SU(4) electrons at fillings 2/5, 9/10 and 5/2 of the n = 1 Landau level, with Yukawa repulsion

Electrons with four degenerate flavours on the infinite plane are confined to the n = 1 Landau level, with ν particles per flux quantum. Lengths are in magnetic lengths ℓ, and energies in e²/ℓ. The pair potential is v(r) = exp(−0.3r)/r, with transform v̂(k) = 2π/√(k² + 0.09). The level's form factor is F = 1 − (1/2)x, with x = k². We bound ε, the least interaction energy per particle less the uniform mean field, over all flavour states, in this projected model.

Bounds are rounded outwards: lower ones and their terms down, and upper ones (the trial states' energies) up. Gaps and percentages come from the printed numbers.

The guiding centres Rⱼ have a structure factor s = ⟨|Σⱼ exp(ik·Rⱼ)|²⟩/N ≥ 0, averaged over angles and without the mean density's peak. Write x = k² and [f] = ∫s f exp(−x/2) dx. A particle has on average aₘ = 2ν − 2(−1)ᵐ + [Lₘ] ≥ 0 partners of relative angular momentum m, with Laguerre's Lₘ(x). Swapping a pair's flavours gives −(−1)ᵐ, so the SU(4) generators' structure factor, also nonnegative, has moments [Lₘ]′ = 15/2 − (5/4)aₘ for even m and −15/2 + (3/4)aₘ for odd m. Pairs of holes can't be negative in number either, so aₘ ≥ 20 − 40/ν for odd m and 12 − 24/ν for even m. With U = (1 − (1/2)x)² v̂/(4π), ε = ε₀ + [U]/2, where ε₀ = −½∫U exp(−x/2) dx = −0.35837, rounded down. Since s ≥ 0, any W ≤ U has [W] ≤ [U], and any Y ≥ 0 has [Y] ≥ 0. A certificate is a W whose moment the constraints bound from below. Interval arithmetic proves each inequality for all x > 0.

ν = 2/5.
W = 0.098075L₀ + 0.0955L₂ + 0.012L₃ = 0.205575 − 0.227x + 0.1315x²/2 − 0.012x³/6 ≤ U
Y = 0.0001L₀ ≥ 0

x | 0.5 | 1 | 2.2 | 4 | 9.2 | 15
U | 0.3662 | 0.1197 | 0.0033 | 0.2472 | 2.126 | 5.438
W | 0.1083 | 0.0423 | 0.0031 | 0.2216 | 2.125 | 4.844
Y | 0.0001 | 0.0001 | 0.0001 | 0.0001 | 0.0001 | 0.0001

So [W] − [Y]′ = 0.3624 − 0.41115ν + 0.0982a₀ + 0.0955a₂ + 0.012a₃, and ε ≥ −0.35837 + 0.09897 = −0.25940.

ν = 9/10.
W = 0.065035L₀ − 0.0000075L₁ + 0.0653775L₂ − 0.0000075L₃ − 0.0000125L₄ + 0.0004425L₅ = 0.1308275 − 0.1328875x + 0.069705x²/2 − 0.0043675x³/6 + 0.0022x⁴/24 − 0.0004425x⁵/120 ≤ U
Y = 0.00002L₀ − 0.00001L₁ + 0.00001L₂ − 0.00001L₃ + 0.00001L₄ − 0.00001L₅ = 0.00001 + 0.00003x − 0.00006x²/2 + 0.00007x³/6 − 0.00004x⁴/24 + 0.00001x⁵/120 ≥ 0

x | 0.5 | 1 | 2 | 2.2 | 4 | 8.8 | 16.7
U | 0.3662 | 0.1197 | 0 | 0.0033 | 0.2472 | 1.939 | 6.592
W | 0.0730 | 0.0322 | −0.00001 | 0.0014 | 0.1300 | 1.519 | 6.581
Y | 0.00002 | 0.00002 | 0.00002 | 0.00002 | 0.0001 | 0.0003 | 0.0251

So [W] − [Y]′ = 0.25942 − 0.261655ν + 0.06506a₀ + 0.06539a₂ + 0.00045a₅, and ε ≥ −0.35837 + 0.01196 = −0.34641.

ν = 5/2. No short certificate was found that gains much.

Upper bounds come from Hartree–Fock states with full flavours and one partly filled. Uniform occupation f of a flavour gives its particles fε₀. One crystal with nearly the same aₘ as another is left out.

State | ν = 2/5 | ν = 9/10 | ν = 5/2
uniform occupation | −0.1433 | −0.3225 | −0.3225
stripes | −0.2195 (period 5) | −0.3300 (period 6.4) | −0.3354 (period 5)
triangular Wigner crystal | −0.2195 | −0.3324 (of holes) | −0.3341
triangular crystal of 2-particle bubbles | −0.2252 | – | −0.3358
triangular crystal of 3-particle bubbles | −0.2087 | – | −0.3348

Optimized lower bounds follow, first from the pair constraints up to a given m, and last with one group of them left out.

Constraints | ν = 2/5 | ν = 9/10 | ν = 5/2 | Time
s ≥ 0 alone | −0.3584 | −0.3584 | −0.3584 | –
m ≤ 1 | −0.3584 | −0.3584 | −0.3584 | 0.06 s
m ≤ 3 | −0.2589 | −0.3498 | −0.3584 | 0.2 s
m ≤ 5 | −0.2587 | −0.3462 | −0.3584 | 0.1 s
m ≤ 7 | −0.2585 | −0.3462 | −0.3584 | 0.1 s
m ≤ 11 | −0.2584 | −0.3462 | −0.3584 | 0.2 s
m ≤ 15 | −0.2584 | −0.3462 | −0.3584 | 0.2 s
m ≤ 19 | −0.2584 | −0.3462 | −0.3584 | 0.3 s
m ≤ 19 without aₘ ≥ 0 | −0.3584 | −0.3584 | −0.3584 | –
m ≤ 19 without the flavour channel | −0.2584 | −0.3462 | −0.3584 | –
m ≤ 19 without hole pairs | – | – | −0.3584 | –

With gaps relative to the best trial energy:
At ν = 2/5, −0.2584 ≤ ε ≤ −0.2252 (15%); at maximal polarization, the pair constraints of the one partly filled flavour give ε ≥ −0.2581.
At ν = 9/10, −0.3462 ≤ ε ≤ −0.3324 (4.2%); at maximal polarization, the pair constraints of the one partly filled flavour give ε ≥ −0.3329.
At ν = 5/2, −0.3584 ≤ ε ≤ −0.3358 (6.7%); at maximal polarization, the pair constraints of the one partly filled flavour give ε ≥ −0.3424.

The first amplitudes at the relaxations' optima are uncertified, and 0 means under 0.0005. They're left out for ν = 5/2.

m | 0 | 1 | 2 | 3 | 4 | 5 | 6 | 7
pseudopotential Vₘ | 0.396 | 0.217 | 0.263 | 0.139 | 0.0963 | 0.0727 | 0.0575 | 0.0468
ν = 2/5: aₘ with pair constraints | 0 | 0.59 | 0 | 0 | 0 | 5.33 | 1.18 | 0
in the best trial state | 0 | 1.14 | 0 | 0.86 | 0 | 1.68 | 0 | 2.07
ν = 9/10: aₘ with pair constraints | 0 | 3.54 | 0 | 2.24 | 3.18 | 0 | 1.21 | 5.82
in the best trial state | 0 | 3.56 | 0 | 3.56 | 0 | 3.56 | 0 | 3.56